Two-electron density-matrix bounds for singlet NbN, (8e, 9o)

The bond length is set to 1.66 Å. H is the Coulomb Hamiltonian of 8 electrons in the 9 natural orbitals of a ¹A₂ CASSCF/def2-TZVP (core potential on Nb) solution, with 6 inner orbitals (4 a₁, 1 b₁, 1 b₂) kept full. This finite model is defined by its integrals in double precision, and its lower bounds say nothing about the continuum.

Orbitals (C2v labels; main atomic weights; outer means beyond the valence shells):
1 (a₁): σ; N 2p 55%, Nb 4d 40%
2 (b₂), 3 (b₁): π; N 2p 59%, Nb 4d 40%
4 (a₁): Nb 5sσ
5 (a₂): Nb 4dδ
6 (b₂), 7 (b₁): π*; Nb 4d 56%, N 2p 40%
8 (a₁): σ*; Nb 4d 44%, N 2p 39%, non-valence 10%
9 (a₁): outer

The determinant Φ with occupations |222020000⟩ lies at −110.6290 hartree. E is H's lowest singlet eigenvalue, in millihartree (mEh) from there, and −E will be called the correlation energy. How closely does each positivity condition bound E, and what does it forbid?

Energy bounds are rounded outwards (lower ones down, upper ones up). The gaps and percentages that follow come from the printed numbers.

⟨H⟩ is linear in the one- and two-electron density matrices (the moments), so its minimum under conditions that every state obeys is a lower bound, here certified in interval arithmetic. The minimizing moments are called the optimum. With annihilators a, occupations n = a†a and their total N, ⟨B†B⟩ ≥ 0 for any linear combination B of monomials aa (D), a†a† (Q) or a†a (G). For aaa (T1) or a†aa (T2), the three-electron terms cancel in ⟨B†B + BB†⟩ ≥ 0. The moments are spin-invariant, and obey the sum rules ⟨X(N − 8)⟩ = ⟨XS_z⟩ = 0 for X = 1 or a†a. So the 8 electrons form 10 singlet and 18 triplet pairs, and the 10 holes 15 and 30. The 498 distinct moments fill blocks of these sizes.
operators | A₁ | A₂ | B₁ | B₂
D, Q, spin 0 | 17 | 8 | 10 | 10
D, Q, spin 1 | 8 | 8 | 10 | 10
G, spin 0 | 25 | 16 | 20 | 20
G, spin 1 | 25 | 16 | 20 | 20
T1, spin 1/2 | 64 | 56 | 60 | 60
T1, spin 3/2 | 16 | 24 | 22 | 22
T2, spin 1/2 | 196 | 169 | 182 | 182
T2, spin 3/2 | 80 | 80 | 82 | 82

Full CI (1,296 ¹A₂ functions) gives a state Ψ with the leading weights |222110000⟩ 0.901, |211111100⟩ 0.016, |121110110⟩ 0.016, |112111010⟩ 0.016, |202112000⟩ 0.013, |220110200⟩ 0.013 and occupations 1.937, 1.929, 1.927, 1.000, 1.000, 0.071, 0.070, 0.062, 0.003. By symmetry Φ has no weight in it, so the correlation energy here includes a change of configuration. Ψ proves E ≤ −253.504 and is numerically exact, so a lower bound's gap to that is its own slack.

In the ladder, Pauli caps each spin orbital at one electron. An eigenvalue is the least value of a condition's mean square over B with coefficients of norm 1, and the last column has those below −10⁻⁵ of the next two conditions, at each optimum.
conditions | E ≥ | gap | gap over −E | seconds | eigenvalues
D | −3023 | 2769.496 | 1092% | 0.1 | Q −2.9, G −12
D+Pauli | −2819 | 2565.496 | 1012% | 0.1 | Q −1.0, G −4.8
DQ | −1490 | 1236.496 | 488% | 0.1 | G −2.4, T1 −0.50
DG | −273.40 | 19.896 | 7.8% | 0.2 | Q −0.12, T1 −0.12
DQG | −268.74 | 15.236 | 6.0% | 0.3 | T1 −0.031, T2 −0.037
DQG+T1 | −262.63 | 9.126 | 3.6% | 0.6 | T2 −0.015
DQG+T2 | −255.258 | 1.754 | 0.69% | 3.9 | –
DQG+T1+T2 | −255.258 | 1.754 | 0.69% | 4.1 | –

D alone lets orbital 5 [Nb 4dδ] hold 3.94 electrons, and Pauli closes 7.4% of the D gap.

The D+Pauli optimum violates Q, for example on orbital 5 [Nb 4dδ]. For B = a†₅↑a†₅↓, B†B = (1−n₅↑)(1−n₅↓) = 1 − n₅↑ − n₅↓ + n₅↑n₅↓ has the rounded mean 0.000 in Ψ, but −1.000 in that optimum. In all, Q closes 52% of the D+Pauli gap. Imposing this inequality alone gives E ≥ −2685, or 10% of the gain from Q.

The DQ optimum violates G, for example on orbitals 3 [π], 5 [Nb 4dδ] and 7 [π*]. Take B₁ = a†₇↑a₅↓ and B₂ = a†₃↑a₅↓.
rounded mean of | Ψ | DQ
B₁†B₁ = n₅↓(1−n₇↑) = n₅↓ − n₅↓n₇↑ | 0.482 | 0.327
B₂†B₂ = (1−n₃↑)n₅↓ = n₅↓ − n₃↑n₅↓ | 0.018 | −0.031
B₁†B₂ = −n₅↓a†₃↑a₇↑ | 0.009 | 0.301
The last column's −0.031 for B₂ is already impossible, and the cross term makes it worse. For B = B₁ − B₂, ⟨B†B⟩ = 0.327 − 0.031 − 2×0.301 = −0.306, against 0.482 in Ψ. In all, G closes 99% of the DQ gap. Imposing this 2×2 block alone gives E ≥ −1486, or 0.3% of the gain from G. All of G on these 3 orbitals gives E ≥ −1471, or 1.6% of that gain.

The DG optimum violates Q, for example on orbitals 1 [σ] and 5 [Nb 4dδ]. Take B₁ = a†₁↑a†₁↓ and B₂ = a†₅↑a†₅↓.
rounded mean of | Ψ | DG
B₁†B₁ = (1−n₁↑)(1−n₁↓) = 1 − n₁↑ − n₁↓ + n₁↑n₁↓ | 0.013 | 0.012
B₂†B₂ = (1−n₅↑)(1−n₅↓) = 1 − n₅↑ − n₅↓ + n₅↑n₅↓ | 0.000 | 0.002
B₁†B₂ = a₁↓a₁↑a†₅↑a†₅↓ = a†₅↑a†₅↓a₁↓a₁↑ | 0.000 | −0.066
In the last column the cross term's size exceeds the Cauchy–Schwarz limit √(0.012×0.002) = 0.005. For B = B₁ + B₂, ⟨B†B⟩ = 0.012 + 0.002 − 2×0.066 = −0.118, against 0.013 in Ψ. In all, Q closes 23% of the DG gap. Imposing this 2×2 block alone gives E ≥ −273.00, or 8.6% of the gain from Q. All of Q on these 2 orbitals gives E ≥ −273.00, or 8.6% of that gain.

The DQG optimum violates T1, for example on orbitals 4 [Nb 5sσ], 5 [Nb 4dδ] and 8 [σ*]. Take B₁ = a₈↑a₅↓a₅↑ and B₂ = a₅↓a₅↑a₄↑ (braces are anticommutators).
rounded mean of | Ψ | DQG
{B₁†, B₁} = n₅↑n₅↓n₈↑ + (1−n₅↑)(1−n₅↓)(1−n₈↑) = 1 − n₅↑ − n₅↓ − n₈↑ + n₅↑n₅↓ + n₅↑n₈↑ + n₅↓n₈↑ | 0.000 | 0.008
{B₂†, B₂} = n₄↑n₅↑n₅↓ + (1−n₄↑)(1−n₅↑)(1−n₅↓) | 0.000 | 0.003
{B₁†, B₂} = [n₅↑n₅↓ − (1−n₅↑)(1−n₅↓)]a†₈↑a₄↑ = −(1 − n₅↑ − n₅↓)a†₈↑a₄↑ | 0.000 | −0.014
In the last column the cross term's size exceeds the Cauchy–Schwarz limit √(0.008×0.003) = 0.005. For B = B₁ + B₂, ⟨B†B + BB†⟩ = 0.008 + 0.003 − 2×0.014 = −0.017, against 0.000 in Ψ. In all, T1 closes 40% of the DQG gap. Imposing this 2×2 block alone gives E ≥ −268.54, or 3.3% of the gain from T1. All of T1 on these 3 orbitals gives E ≥ −268.48, or 4.3% of that gain.

The DQG optimum violates T2, for example on orbitals 1 [σ], 4 [Nb 5sσ], 5 [Nb 4dδ] and 8 [σ*]. Take B₁ = a†₅↓a₄↑a₁↑ and B₂ = a†₅↓a₈↑a₁↑.
rounded mean of | Ψ | DQG
{B₁†, B₁} = n₁↑n₄↑(1−n₅↓) + (1−n₁↑)(1−n₄↑)n₅↓ = n₅↓ + n₁↑n₄↑ − n₁↑n₅↓ − n₄↑n₅↓ | 0.001 | 0.007
{B₂†, B₂} = n₁↑(1−n₅↓)n₈↑ + (1−n₁↑)n₅↓(1−n₈↑) | 0.002 | 0.005
{B₁†, B₂} = [n₁↑(1−n₅↓) − (1−n₁↑)n₅↓]a†₄↑a₈↑ = (n₁↑ − n₅↓)a†₄↑a₈↑ | 0.000 | 0.012
In the last column the cross term's size exceeds the Cauchy–Schwarz limit √(0.007×0.005) = 0.006. For B = B₁ − B₂, ⟨B†B + BB†⟩ = 0.007 + 0.005 − 2×0.012 = −0.012, against 0.003 in Ψ. In all, T2 closes 88% of the DQG gap. Imposing this 2×2 block alone gives E ≥ −268.61, or 1.0% of the gain from T2. All of T2 on these 4 orbitals gives E ≥ −267.78, or 7.1% of that gain.

The DQG+T1 optimum violates T2, for example on orbitals 3 [π] and 9 [outer]. For B = a†₉↓a₉↑a₃↑, {B†, B} = n₃↑n₉↑(1−n₉↓) + (1−n₃↑)(1−n₉↑)n₉↓ = n₉↓ + n₃↑n₉↑ − n₃↑n₉↓ − n₉↑n₉↓ has the mean 0.0003 in Ψ, but −0.0003 in that optimum. In all, T2 closes 81% of the DQG+T1 gap. Imposing this inequality alone gives E ≥ −262.55, or 1.1% of the gain from T2. All of T2 on these 2 orbitals gives E ≥ −262.55, or 1.1% of that gain.

The optima's moments, here and above, are uncertified. In this selection, n with no arrow counts both spins, and S is an orbital's spin.
rounded mean of | Ψ | DQG+T1+T2 | DQG+T1 | DQG | DQ
n₁ | 1.937 | 1.934 | 1.926 | 1.924 | 1.450
n₂ | 1.929 | 1.926 | 1.918 | 1.912 | 1.384
n₃ | 1.927 | 1.924 | 1.917 | 1.912 | 1.392
n₄ | 1.000 | 1.001 | 1.014 | 1.007 | 0.854
n₅ | 1.000 | 1.000 | 0.993 | 0.997 | 1.000
n₆ | 0.071 | 0.074 | 0.080 | 0.084 | 0.607
n₇ | 0.070 | 0.073 | 0.079 | 0.084 | 0.565
n₈ | 0.062 | 0.065 | 0.069 | 0.073 | 0.488
n₉ | 0.003 | 0.003 | 0.005 | 0.006 | 0.261
a†₆↑a†₆↓a₂↓a₂↑ | −0.120 | −0.122 | −0.131 | −0.138 | −0.269
a†₇↑a†₇↓a₃↓a₃↑ | −0.119 | −0.121 | −0.130 | −0.138 | −0.327
a†₈↑a†₈↓a₁↓a₁↑ | −0.103 | −0.105 | −0.111 | −0.111 | −0.344
S₄·S₅ | −0.745 | −0.742 | −0.732 | −0.728 | −0.001
S₁·S₈ | −0.024 | −0.023 | −0.026 | −0.027 | 0.000

So −255.258 ≤ E ≤ −253.504.